Raising a lower bound with batches of operators: 8 electrons in 7 orbitals of the molecule B=C(N)OO with its C–O4 bond stretched to 2.90 Å

The molecule CH₄BNO₂ (SMILES B=C(N)OO, with its heavy atoms numbered from the left), with its C–O4 bond stretched from 1.42 to 2.90 Å. Bond lengths in Å: B–C 1.40; C–N 1.42. We keep 8 electrons in 7 localized RHF/6-31G orbitals, and freeze the other 30. Filled in the mean field: 1 = σ(C–N), 2 = p(O4), 3 = σ(C–O4), 4 = π(B–C). Empty: 5 = σ*(N–C–O4), 6 = π*(B–C), 7 = σ*(C–N).

Let a_p and b_p remove an up and a down electron from orbital p, and E_pq = a_p†a_q + b_p†b_q. Then H = Σ h_pq E_pq + ½ Σ (pq|rs) (E_pq E_rs − δ_qr E_ps) is defined by these rounded integrals, with h_pq = h_qp and (pq|rs) = (qp|rs) = (rs|pq). Any others are set to zero. That can drop small repulsion integrals, apart from their mean field, which we add to h. With that and the rounding, this H is only a model of the active space. Energies are in millihartree.
h11 = −3245, h22 = −2988, h33 = −2928, h44 = −2383, h55 = −2614, h66 = −1930, h77 = −2242, h12 = 1, h13 = 9, h14 = −2, h15 = 74, h17 = −119, h23 = 3, h24 = −4, h26 = −19, h34 = −9, h35 = 119, h36 = −32, h37 = 36, h46 = 398, h56 = 25, h57 = −145, h67 = 11
(11|11) = 746, (11|22) = 158, (11|33) = 213, (11|44) = 389, (11|55) = 449, (11|66) = 348, (11|77) = 664, (22|22) = 787, (22|33) = 591, (22|44) = 162, (22|55) = 277, (22|66) = 150, (22|77) = 175, (33|33) = 571, (33|44) = 217, (33|55) = 331, (33|66) = 200, (33|77) = 232, (44|44) = 453, (44|55) = 396, (44|66) = 425, (44|77) = 396, (55|55) = 497, (55|66) = 354, (55|77) = 464, (66|66) = 440, (66|77) = 356, (77|77) = 663
(13|13) = 4, (14|14) = 19, (15|15) = 32, (16|16) = 14, (17|17) = 147, (23|23) = 32, (25|25) = 7, (34|34) = 4, (35|35) = 112, (36|36) = 4, (37|37) = 15, (45|45) = 16, (46|46) = 124, (47|47) = 21, (56|56) = 11, (57|57) = 38, (67|67) = 20
(11|13) = −22, (11|17) = −63, (11|35) = 94, (11|37) = 41, (11|46) = −114, (11|56) = 5, (11|57) = −61, (22|13) = 15, (22|15) = −5, (22|17) = 10, (22|26) = 8, (22|35) = −176, (22|36) = 16, (22|37) = −55, (22|46) = −23, (22|56) = −9, (22|57) = 37, (33|13) = 13, (33|15) = −7, (33|17) = 22, (33|26) = 5, (33|34) = 4, (33|35) = −131, (33|36) = 13, (33|37) = −43, (33|46) = −38, (33|56) = −8, (33|57) = 32, (44|13) = −6, (44|15) = −28, (44|17) = 68, (44|35) = 88, (44|36) = −6, (44|37) = 19, (44|46) = −63, (44|57) = −27, (55|15) = −19, (55|17) = 57, (55|35) = 73, (55|37) = 14, (55|46) = −112, (55|57) = −16, (66|13) = −6, (66|15) = −23, (66|17) = 60, (66|35) = 75, (66|36) = −7, (66|37) = 17, (66|46) = −9, (66|56) = 4, (66|57) = −23, (77|13) = −13, (77|17) = −32, (77|35) = 97, (77|37) = 46, (77|46) = −126, (77|56) = 4, (77|57) = −36
(13|15) = 6, (13|17) = 8, (13|35) = −6, (13|57) = 11, (14|16) = −15, (14|47) = 18, (14|67) = −18, (15|17) = −38, (15|35) = −4, (15|37) = 8, (15|46) = 9, (15|57) = 16, (16|47) = −16, (16|67) = 16, (17|35) = 24, (17|46) = −37, (17|57) = 7, (23|25) = −14, (23|27) = −4, (34|45) = 7, (34|56) = −6, (35|36) = −7, (35|37) = 32, (35|46) = −34, (35|56) = 4, (35|57) = −17, (36|45) = −5, (36|47) = −4, (36|56) = 4, (36|67) = 4, (37|46) = −11, (45|56) = −12, (47|67) = −20

E₀ is the lowest energy of this finite-basis H for 8 electrons with total spin 0. ⟨H⟩ is linear in the moments γ_pq = ⟨E_pq⟩ and Γ(pq|rs) = ⟨E_pq E_rs⟩ − δ_qr γ_ps, the spin-free one- and two-electron reduced density matrices (RDMs). As H is real, we can take the state to be real, with γ_pq = γ_qp and Γ(pq|rs) = Γ(rs|pq) = Γ(qp|sr). Minimizing ⟨H⟩ over all values of the moments that meet a chosen set of necessary conditions is a semidefinite program, and gives a lower bound (the variational 2-RDM method, or bootstrap).

Our operators are the excitations E_pq, the triplet excitations M_pq = √6 b_p†a_q, the singlet pairs S_pq = b_q a_p + b_p a_q, the triplet pairs T_pq = √6 a_q a_p, the hole pairs S† and T†, and c_p = √2 a_p and c†. The square roots only clear fractions. Averaging a state over all directions of its spin leaves γ and Γ unchanged, so we always do so, for trial states too. Then γ and Γ determine the averages of our operators' products.

The N-representability conditions that we impose are:
- Sum rules, two for the number of electrons and one for the total spin: Σ γ_pp = 8, Σ_r Γ(pq|rr) = 7γ_pq and Σ_r Γ(pr|rq) = −2γ_pq.
- Box bounds: 0 ≤ γ_pp ≤ 2, 0 ≤ Γ(pp|qq) ≤ 4, and any other γ is within ±1 and Γ within ±2.
- ⟨A†A⟩ ≥ 0 for each single operator A above.
- The square O†O has ⟨O†O⟩ ≥ 0 for every real combination O of the operators in a chosen basis, so that their moment matrix ⟨A†B⟩ is positive semidefinite. It has a block for each type of operator, and the constant 1 counts as type E. Complete blocks give the P (S, T), Q (S†, T†) and G (E, M) conditions.

This H is small enough to diagonalize, so we do that first. To make a trial state, we take the main kets of the exact lowest state, and optimize and round their amplitudes. This trial state, which we don't normalize, gives an upper bound. In its kets, pq creates the singlet pair a_p†b_q† + a_q†b_p†, and pp creates a_p†b_p†.
ψ = 200|11 22 33 44⟩ − 44|11 22 44 55⟩ − 38|11 22 33 66⟩ + 31|11 22 35 44⟩ − 15|11 22 44 57⟩ − 14|22 33 44 77⟩ + 13|11 22 35 46⟩ + 12|11 22 37 44⟩ + 10|11 22 33 46⟩ + 9|11 22 55 66⟩ + 7|11 22 36 45⟩ − 7|11 22 46 55⟩ − 6|11 22 35 66⟩ − 5|11 22 44 77⟩ − 4|11 22 33 55⟩ − 4|14 22 33 67⟩ − 3|11 22 34 67⟩ + 3|11 22 44 56⟩ + 3|11 22 57 66⟩ + 3|13 22 44 57⟩ − 3|22 33 44 55⟩ + 3|22 33 44 57⟩ + 3|22 33 66 77⟩ + 3|22 44 55 77⟩ − 2|11 22 33 77⟩ − 2|11 22 36 44⟩ + 2|11 22 37 46⟩ − 2|11 22 37 66⟩ − 2|11 22 46 57⟩ − 2|22 35 44 77⟩ − |13 22 57 66⟩ − |14 22 35 67⟩ + |14 22 55 67⟩ − |22 35 46 77⟩
Its energy is U ≈ −13804.344, and its correlation energy, counted from its first ket, is 75. The orbitals hold 1.99, 2.00, 1.83, 1.91, 0.16, 0.09 and 0.03 electrons, each rounded separately. By the gap we mean U minus the lower bound, and by a gain or loss a rise or fall of the lower bound. We also solve with complete blocks beforehand, and use that bound and E₀ to judge our progress and decide when to stop.

We start from the 141 operators that come nearest to annihilating ψ, and add 10 by a quick search that, after each solve, takes the candidate with the highest estimated gain per operator. That gives this basis:
Block E: all but the constant, E11, E22, E33, E44, E51, E52, E54, E61, E62, E71, E72, E73 and E74
Block M: all but M31, M32, M34, M51, M52, M53, M54, M61, M62, M63, M64, M72, M73 and M74
Block S: all but S11, S12, S13, S14, S22, S23, S24, S34 and S44
Block S†: all but S36†, S37†, S56† and S67†
Block T: all but T12, T13, T14, T23, T24 and T34
Block T†: all but T36†, T37†, T47†, T56†, T57† and T67†
Block c: c5, c6, c7
Block c†: c1†, c2†, c3†, c4†
The bound is then −13871.8.

For a large molecule, one solve for each operator is too slow, so here we add batches of up to 7. A candidate is an operator or small group that would give its block a negative eigenvalue at the minimizer, and its square is that of the lowest eigenvector. In each round we shortlist up to 80 candidates, by cheap estimates that use ψ. Choices are made before rounding, and ties or very near ties are broken arbitrarily. Gains, losses and computed bounds follow from the rounded gaps, so a very small gain or loss shows as zero. Moments, matrix entries, weights and other diagnostics are each rounded from unrounded values, so they can disagree in the last digits, or show as zero when small. Numbers are computed in floating point unless they are called proved. Proved bounds are rounded outwards, and the windows between them come from the printed numbers, as do percentages. By the minimizer we mean the optimal moments, taken near their analytic centre if they aren't unique.

If a square averages to −v at the minimizer, forcing it up to zero should raise the bound by about kv²/2, where k is its stiffness. A new operator often gains more than that, since it allows other squares too. One extra solve gives the stiffness of every square: 1/k = gᵀ(∇²Φ)⁻¹g, where g is the gradient of that average with respect to the independent moments, and Φ = −μ Σ log det is the interior-point solver's barrier, summed over the blocks and scalar inequalities, at the central path's point with μ = gap/200.

Candidates can overlap, if they push the minimizer the same way. With C_ij = g_iᵀ(∇²Φ)⁻¹g_j, the overlap of two is C_ij/√(C_ii C_jj), and a batch's joint estimate is the maximum of w·v − wᵀCw/2 over weights w ≥ 0. We fill batches in several ways: by violation per operator, by estimate per operator, by whatever adds most to the joint estimate per operator, and by estimate within each of the two most promising blocks, if that gives a full batch that is new. To offset the factors √6, we divide the violations in blocks M, T and T† by 3 before comparing them. We then solve again for each batch and keep the best. The gains of single candidates and pairs are shown only for comparison, and the pairs are mostly those with the lowest and highest overlaps.

Round 1. The gap is 67.5.
The off-diagonal moments that lower the minimizer's energy most, relative to ψ, are Γ(22|35) = 0.55 (0.41 in ψ; coefficient −352 in ⟨H⟩, counting every term with this moment), Γ(16|47) = 0.78 (0.04 in ψ; coefficient −32 in ⟨H⟩), γ57 = 0.13 (0.05 in ψ; coefficient −290 in ⟨H⟩) and Γ(46|46) = −0.51 (−0.36 in ψ; coefficient 124 in ⟨H⟩).
The candidates in any of the batches:
add | lowest eigenvector of the enlarged matrix | eigenvalue −v | eigenvector's square in ψ | k | kv²/2 | gain
1 | 0.6 E35 + 0.4 E17 − 0.3 E15 − 0.3 + … | −0.056 | 0.057 | 400 | 0.6 | 2.0
E22 | 0.7 E35 + 0.4 E17 − 0.3 E15 − 0.2 E22 + … | −0.086 | 0.088 | 330 | 1.2 | 2.9
E33 | 0.6 E35 + 0.5 E17 + 0.3 E66 − 0.2 E33 + … | −0.11 | 0.085 | 280 | 1.7 | 4.2
E54 | 0.7 E36 − 0.5 E34 + 0.4 E56 − 0.3 E54 + … | −0.10 | 0.079 | 140 | 0.7 | 1.8
E61 | 0.9 E47 − 0.4 E61 − 0.2 E41 − 0.09 E63 + … | −0.30 | 0.23 | 110 | 5.0 | 10.7
E71 | 0.7 E17 − 0.3 E46 − 0.3 E15 + 0.1 E71 + … | −0.042 | 0.053 | 2300 | 2.0 | 4.6
E74 | 0.9 E16 − 0.4 E74 − 0.2 E47 + 0.2 E36 + … | −0.34 | 0.24 | 110 | 6.4 | 10.4
M31 | 0.7 M37 + 0.3 M31 − 0.3 M26 − 0.2 M35 + … | −0.10 | 0.078 | 70 | 0.4 | 1.9
M53 | 0.5 M46 − 0.4 M17 − 0.3 M26 + 0.3 M53 + … | −0.27 | 0.39 | 27 | 1.0 | 3.3
M54 | 0.9 M36 − 0.3 M16 + 0.2 M54 − 0.2 M33 + … | −0.20 | 0.17 | 10 | 0.2 | 1.6
M61 | 0.9 M47 + 0.2 M61 − 0.1 M67 + 0.1 M65 + … | −0.18 | 0.19 | 27 | 0.4 | 3.8
M63 | 0.5 M25 − 0.5 M47 − 0.4 M45 − 0.2 M63 + … | −0.19 | 0.24 | 8.3 | 0.1 | 1.3
M64 | 0.7 M17 − 0.5 M46 + 0.4 M64 − 0.2 M71 + … | −0.84 | 0.48 | 7.9 | 2.8 | 17.3
M74 | 0.8 M16 − 0.4 M47 + 0.4 M36 + 0.2 M74 + … | −0.31 | 0.26 | 88 | 4.2 | 7.9
S11 | 0.8 S77 − 0.5 S57 + 0.2 S55 + 0.1 S11 + … | −0.060 | 0.019 | 1200 | 2.2 | 3.9
S14 | 0.9 S67 − 0.4 S14 + 0.2 S16 − 0.2 S56 + … | −0.36 | 0.24 | 7.1 | 0.5 | 9.2
S23 | 0.6 S47 − 0.4 S45 − 0.4 S46 + 0.05 S23 + … | −0.0019 | 0.024 | 200 | <0.1 | 0.0
S44 | 0.8 S66 + 0.4 S77 + 0.3 S44 − 0.2 S46 + … | −0.28 | 0.062 | 72 | 2.8 | 3.9
S37† | 0.6 S35† + 0.6 S37† − 0.3 S33† − 0.3 S13† + … | −0.12 | 0.026 | 240 | 1.7 | 7.9
S56† | 0.7 S34† + 0.4 S33† − 0.4 S56† − 0.3 S23† + … | −0.25 | 0.15 | 6.0 | 0.2 | 3.0
S67† | 0.8 S14† − 0.4 S67† + 0.3 S34† + 0.1 S33† + … | −0.40 | 0.26 | 54 | 4.3 | 14.0
Some pairs of them:
one | other | overlap | gain from both
1 | M61 | −0.04 | 5.8
M64 | S14 | 0.95 | 17.6
S14 | S56† | 0.91 | 14.0
S23 | S67† | −0.67 | 14.1
The batches:
filled by | candidates | sum of estimates | joint estimate | gain
most violated | S67†; S14; E74; E61; M64; S44; S56† | 22.0 | 13 | 27.8
highest estimates | E74; E61; S67†; M74; S44; M64; S11 | 27.7 | 19 | 29.3
best joint estimate | E74; S11; E71; S44; S67†; S23; S37† | 19.4 | 23 | 36.1
block E only | E74; E61; E71; E33; E22; E54; 1 | 17.6 | 13 | 40.9
block M only | M74; M64; M53; M61; M31; M54; M63 | 9.1 | 6.9 | 25.8
We keep the constant, E22, E33, E54, E61, E71 and E74.

The dual solution is a certificate: it writes ⟨H⟩ as the bound plus nonnegative terms, such as weighted squares. A term's slack is its value in ψ, so the slacks add up to the gap and show where the bound, or ψ, falls short. In a tight certificate, an operator's square can therefore have a large weight only if the operator nearly annihilates ψ. A certificate's split into squares isn't unique, so squares that we quote in different places can come from different splits.

Round 2. The gap is 26.57.
Terms with most slack, taking at most one from each block: the square of E46 − 0.83 E17 + 0.54 E22 − 1.8 + … with weight 113 has 5; the square of S11† − 0.31 S17† − 0.22 S13† + 0.14 S44† + … with weight 169 has 2.0; the square of M33 + 0.87 M35 + 0.86 M37 − 0.8 M55 + … with weight 6.7 has 2.0.
The candidates in any of the batches:
add | eigenvector | −v | in ψ | k | kv²/2 | gain
E11 | 0.5 E11 + 0.5 E77 − 0.5 E46 − 0.2 E33 + … | −0.028 | 0.0087 | 4500 | 1.8 | 4.88
E44 | 0.6 E66 + 0.4 E44 + 0.4 E46 − 0.3 E77 + … | −0.019 | 0.014 | 2600 | 0.47 | 4.88
E73 | 0.7 E46 − 0.4 E15 − 0.3 E35 − 0.2 E73 + … | −0.038 | 0.025 | 970 | 0.70 | 2.53
M31 | 0.7 M11 − 0.3 M33 − 0.3 M13 − 0.1 M31 + … | −0.0091 | 0.018 | 1400 | 0.06 | 0.25
M51 | 0.6 M37 − 0.6 M17 − 0.3 M13 − 0.05 M51 + … | −0.014 | 0.020 | 1300 | 0.13 | 0.37
M53 | 0.6 M17 + 0.5 M35 − 0.2 M16 − 0.2 M53 + … | −0.086 | 0.069 | 84 | 0.31 | 0.82
M61 | 0.9 M47 + 0.2 M65 + 0.2 M35 + 0.07 M61 + … | −0.024 | 0.026 | 290 | 0.08 | 0.19
M63 | 0.9 M47 + 0.2 M45 + 0.2 M67 + 0.1 M63 + … | −0.074 | 0.070 | 130 | 0.36 | 0.66
M64 | 0.7 M46 − 0.4 M17 − 0.3 M37 − 0.2 M64 + … | −0.25 | 0.053 | 120 | 3.8 | 4.32
M74 | 0.7 M16 + 0.6 M36 − 0.3 M47 + 0.1 M74 + … | −0.069 | 0.070 | 190 | 0.45 | 0.95
S11 | 0.9 S77 − 0.3 S57 + 0.2 S55 + 0.1 S11 + … | −0.046 | 0.0094 | 3000 | 3.2 | 3.22
S13 | 0.7 S57 − 0.4 S55 + 0.3 S35 + 0.09 S13 + … | −0.0081 | 0.024 | 1000 | 0.03 | 0.12
S14 | 0.9 S67 − 0.2 S45 + 0.2 S55 − 0.1 S14 + … | −0.025 | 0.025 | 580 | 0.18 | 0.31
S22 | 0.5 S17 − 0.4 S57 − 0.3 S37 + 0.007 S22 + … | −0.00017 | 0.015 | 1700 | <0.01 | 0.01
S24 | 0.7 S66 + 0.5 S46 + 0.3 S77 − 0.009 S24 + … | −0.00013 | 0.057 | 1600 | <0.01 | 0.01
S34 | 0.9 S67 + 0.4 S56 − 0.2 S34 − 0.1 S47 + … | −0.060 | 0.064 | 180 | 0.32 | 0.46
S44 | 0.9 S66 + 0.2 S44 + 0.2 S55 + 0.2 S77 + … | −0.17 | 0.006 | 190 | 2.7 | 3.38
S37† | 0.6 S22† − 0.4 S37† − 0.4 S35† + 0.4 S33† + … | −0.046 | 0.014 | 210 | 0.22 | 2.02
S56† | 0.8 S34† + 0.4 S33† + 0.2 S45† − 0.2 S56† + … | −0.054 | 0.029 | 160 | 0.23 | 0.84
S67† | 0.7 S34† + 0.7 S14† − 0.2 S67† + 0.1 S45† + … | −0.089 | 0.062 | 260 | 1.0 | 1.92
Some pairs of them:
one | other | overlap | gain from both
E44 | M64 | −0.13 | 9.29
M51 | S34 | 0.00 | 0.85
M63 | S34 | 0.66 | 0.78
M74 | S67† | 0.61 | 2.12
The batches:
filled by | candidates | sum of estimates | joint estimate | gain
most violated | S44; S67†; M64; S34; S56†; S11; S37† | 11.47 | 8.0 | 12.74
highest estimates | M64; S11; S44; E11; S67†; E73; E44 | 13.67 | 9.1 | 15.12
best joint estimate | M64; S11; S44; E11; E73; M51; S37† | 12.55 | 9.3 | 16.43
block S only | S11; S44; S34; S14; S13; S22; S24 | 6.43 | 6.7 | 9.47
block M only | M64; M74; M63; M53; M51; M61; M31 | 5.19 | 4.1 | 7.18
We keep E11, E73, M51, M64, S11, S44 and S37†.

Round 3. The gap is 10.14.
Off the diagonal, the energy is lowered most by Γ(17|17) = −0.154 (−0.135 in ψ; coefficient 147 in ⟨H⟩), Γ(46|55) = 0.055 (0.043 in ψ; coefficient −224 in ⟨H⟩), Γ(46|46) = −0.380 (−0.360 in ψ; coefficient 124 in ⟨H⟩) and Γ(35|35) = −0.412 (−0.393 in ψ; coefficient 112 in ⟨H⟩).
The candidates in any of the batches:
add | eigenvector | −v | in ψ | k | kv²/2 | gain
E51 | 0.6 E37 + 0.4 E15 + 0.4 E46 + 0.08 E51 + … | −0.0093 | 0.010 | 840 | 0.04 | 0.78
M31 | 0.7 M11 − 0.4 M13 − 0.3 M66 − 0.1 M31 + … | −0.0054 | 0.017 | 2200 | 0.03 | 0.11
M34 | 0.5 M46 + 0.4 M33 + 0.4 M35 + 0.1 M34 + … | −0.0036 | 0.013 | 470 | <0.01 | 0.02
M53 | 0.6 M17 + 0.5 M35 − 0.4 M46 − 0.2 M53 + … | −0.063 | 0.031 | 160 | 0.32 | 0.77
M54 | 0.6 M35 − 0.4 M55 + 0.3 M46 − 0.04 M54 + … | −0.0052 | 0.018 | 450 | 0.01 | 0.04
M61 | 0.9 M47 + 0.2 M65 + 0.1 M25 + 0.03 M61 + … | −0.0044 | 0.012 | 570 | 0.01 | 0.04
M63 | 0.8 M47 − 0.3 M25 + 0.3 M46 + 0.04 M63 + … | −0.0060 | 0.012 | 480 | 0.01 | 0.05
M73 | 0.9 M46 − 0.3 M77 − 0.2 M15 + 0.04 M73 + … | −0.0048 | 0.011 | 1400 | 0.02 | 0.08
S12 | 0.4 S57 + 0.4 S37 + 0.3 S55 + 0.003 S12 + … | −0.000023 | 0.0066 | 3200 | <0.01 | 0.00
S13 | 0.9 S57 + 0.2 S77 − 0.2 S55 + 0.08 S13 + … | −0.0074 | 0.0059 | 4000 | 0.11 | 0.24
S14 | 0.9 S67 + 0.3 S55 − 0.2 S35 − 0.06 S14 + … | −0.0060 | 0.0051 | 1500 | 0.03 | 0.06
S22 | 0.6 S55 + 0.5 S67 + 0.4 S66 + 0.003 S22 + … | −0.000039 | 0.0054 | 390 | <0.01 | 0.00
S23 | 0.5 S56 − 0.3 S35 − 0.3 S57 + 0.013 S23 + … | −0.00021 | 0.010 | 1700 | <0.01 | 0.00
S24 | 0.8 S66 + 0.3 S46 + 0.3 S56 − 0.009 S24 + … | −0.00015 | 0.0040 | 6000 | <0.01 | 0.00
S34 | 0.7 S56 + 0.5 S67 − 0.3 S36 − 0.1 S34 + … | −0.016 | 0.014 | 820 | 0.10 | 0.20
S36† | 0.6 S33† + 0.4 S34† − 0.3 S44† + 0.3 S36† + … | −0.0084 | 0.0089 | 1300 | 0.05 | 0.16
S56† | 0.7 S34† + 0.6 S33† − 0.2 S44† − 0.1 S56† + … | −0.017 | 0.012 | 670 | 0.10 | 0.25
Some pairs of them:
one | other | overlap | gain from both
M34 | M53 | −0.12 | 0.80
M34 | M54 | 0.68 | 0.05
S12 | S23 | 0.69 | 0.00
S13 | S14 | −0.07 | 0.33
The batches:
filled by | candidates | sum of estimates | joint estimate | gain
most violated | M53; S56†; S34; E51; S36†; S13; S14 | 0.75 | 0.49 | 1.98
highest estimates | M53; S34; S13; S56†; S36†; E51; M31 | 0.75 | 0.48 | 1.99
best joint estimate | M53; S36†; S13; S34; S14; E51; M73 | 0.67 | 0.51 | 2.01
block M only | M53; M31; M73; M63; M54; M61; M34 | 0.40 | 0.36 | 1.26
block S only | S34; S13; S14; S24; S23; S12; S22 | 0.24 | 0.25 | 0.68
We keep E51, M53, M73, S13, S14, S34 and S36†.

With 21 operators added, the bound is −13812.47 and the gap is 8.13. We stop here, because little is left to gain in this way.

To judge what completing one block would gain, we can add up kv²/2 over the negative eigenvectors that it would have at the last minimizer:
block | lowest eigenvalue | Σ kv²/2 | gain
E | −0.00032 | <0.01 | 0.01
M | −0.0054 | 0.04 | 0.21
S | −0.00033 | <0.01 | 0.00
S† | −0.0075 | 0.04 | 0.18
T | −0.00057 | <0.01 | 0.02
T† | −0.0061 | 0.02 | 0.21
Completing every block, which gives all of P, Q and G, would leave a gap of 7.66. Adding the T1 and T2 conditions as well, ⟨O†O + OO†⟩ ≥ 0 for every cubic O, would leave 1.530.

The sum-of-squares certificate for the conditions that we chose, rounded to rational numbers and verified in exact arithmetic, proves E₀ ≥ −13812.48. These are some of its main squares:
weight | operator | slack
372 | E17 − 0.36 E11 − 0.36 E77 + 1.14 + … | 0.5
190 | E11 + 0.96 E77 − 0.38 E46 − 1.86 + … | 0.8
141 | E46 − 0.27 E55 + 0.21 E64 + 0.19 E66 + … | 0.9
117 | M17 − 0.3 M15 − 0.08 M71 − 0.06 M46 + … | 0.3
108 | S33† − 0.65 S35† − 0.22 S37† + 0.13 S55† + … | 0.2
101 | E22 + 0.89 E33 − 0.69 E35 − 3.54 + … | 0.7
Since E17 puts an electron into the nearly full σ(C–N), it nearly annihilates ψ, and its square averages to only 0.011 there.
To see why E46 and E64 go together, note that E46|11 22 33 66⟩ = E64|11 22 33 44⟩. These kets have amplitudes −38 and 200 in ψ, so they cancel in E46 + 0.19 E64. Its square averages to 0.033 in ψ, against 0.10 for E46 alone.
Note that M17|22 33 44 77⟩ = −M71|11 22 33 44⟩. These kets have amplitudes −14 and 200 in ψ, so they cancel in M17 − 0.07 M71. Its square averages to 0.0056 in ψ, against 0.033 for M17 alone.

With the trial state, we have proved −13812.48 ≤ E₀ ≤ −13804.34, a window of 8.14, or 11% of ψ's correlation energy. Our earlier diagonalization gave E₀ ≈ −13805.64, so the lower bound is off by 6.84 and the upper by 1.30.